A two-dimensional donor in a disc with a magnetic field and a Robin wall: Temple and Lehmann bounds

In effective atomic units, H = ½(−i∇ + A)² − 1/r acts in the 2D continuum region r < 0.5, with ∂ψ/∂r = ½ψ at r = 0.5. The vector potential A_φ = 8r describes a uniform field B = 16. States go as e^(imφ). Enclose E, the lowest level with m = 0. Levels are counted within that sector.

Bounds, including intermediate ones, are rounded outwards (lower ones down, upper ones up). Gaps and percentages come from the printed numbers.

If E < ρ ≤ E₂, the second level, then (H − E)(H − ρ) ≥ 0. That gives Temple's E ≥ ⟨H⟩ − variance/(ρ − ⟨H⟩) whenever ⟨H⟩ < ρ. Here ½(m/r + A_φ)² = 32r². A polynomial with one node whose local energy Hψ/ψ is proved to exceed 22.8 shows that E₂ does too. Rounding down, take ρ = 22.

Put r = ½x and write the radial function as f(x). On 0 < x < 1,
  Hf = [−2x f″ − 2f′ − (2 − 8x³)f]/x.
The measure is x dx, and f needs f′(1) = (1/4)f(1). In two dimensions ⟨H²⟩ diverges without the cusp f′(0) = −f(0), so that is imposed too. The first three basis functions are
  f₁ = 7 − 7x + 4x²,  Hf₁ = −18 − 8x + 56x² − 56x³ + 32x⁴
  f₂ = 11x² − 7x³,  Hf₂ = −88 + 104x + 14x² + 88x⁴ − 56x⁵
  f₃ = 15x³ − 11x⁴,  Hf₃ = −270x + 322x² + 22x³ + 120x⁵ − 88x⁶
i, j | ⟨fᵢ, fⱼ⟩ | ⟨fᵢ, Hfⱼ⟩ | ⟨Hfᵢ, Hfⱼ⟩
1, 1 | 191/20 | −253/15 | 15446/315
1, 2 | 111/20 | −521/90 | 144931/1155
2, 2 | 103/24 | 1064/45 | 230822/315
1, 3 | 199/42 | −1213/315 | 549127/3465
2, 3 | 977/252 | 3713/140 | 238298/273
3, 3 | 427/120 | 3977/126 | 3380179/2730

Alone, f₁ has ⟨H⟩ = −1012/573 ≈ −1.76614 and variance 2.0153. Subtracting 2.0153/23.766 ≈ 0.08480 gives E ≥ −1.8510.
The 2×2 secular equation ε² − 21.3765ε − 42.4548 ≈ 0 has roots −1.8294 and 23.206 (rounded up), so E ≤ −1.8294. Lehmann's vector, which maximizes the Temple bound, is near
  f = 4f₁ − f₂ = 28 − 28x + 5x² + 7x³,
  Hf = 16 − 136x + 210x² − 224x³ + 40x⁴ + 56x⁵,
with ⟨H⟩ = −71968/40569 ≈ −1.7740 and variance 1.410. Subtracting 1.410/23.77 ≈ 0.0593 gives E ≥ −1.8333.
The 3×3 secular equation ε³ − 114.0705ε² + 1915.484ε + 3895.529 ≈ 0 has roots −1.8308, 22.871 and 93.031 (rounded up), so E ≤ −1.8308. Lehmann's vector is near
  f = 14f₁ − f₂ − f₃ = 98 − 98x + 45x² − 8x³ + 11x⁴,
  Hf = −164 + 54x + 448x² − 806x³ + 360x⁴ − 64x⁵ + 88x⁶,
with ⟨H⟩ ≈ −1.830574 and variance 0.01082. Subtracting 0.01082/23.83 ≈ 0.000454 gives E ≥ −1.831028.

More polynomials close the gap, which is given relative to Δ = E₂ − E ≈ 24.7:
functions | Ritz upper | Temple with Ritz's vector | Lehmann lower | gap/Δ | seconds
1 | −1.766 | −1.851 | −1.851 | 0.0034 | 0.002
2 | −1.8294 | −1.8359 | −1.8329 | 1.4e-4 | 0.003
3 | −1.83087 | −1.83104 | −1.83103 | 6.5e-6 | 0.004
4 | −1.830884 | −1.830949 | −1.830944 | 2.4e-6 | 0.004
6 | −1.830887606 | −1.830887623 | −1.830887621 | 6.1e-10 | 0.008

At ρ = 22, raising the lower bound from −1.83103 to −1.830887621 closes 89% of the 3-function gap.

The sector's lowest level of H + gr² is concave in g, with slope ⟨r²⟩. Local-energy bounds put it above −1.72983 at g = 1, above −1.93238 at g = −1 and below −1.83088 at g = 0. The two chords give 0.10105 ≤ ⟨r²⟩ ≤ 0.10150.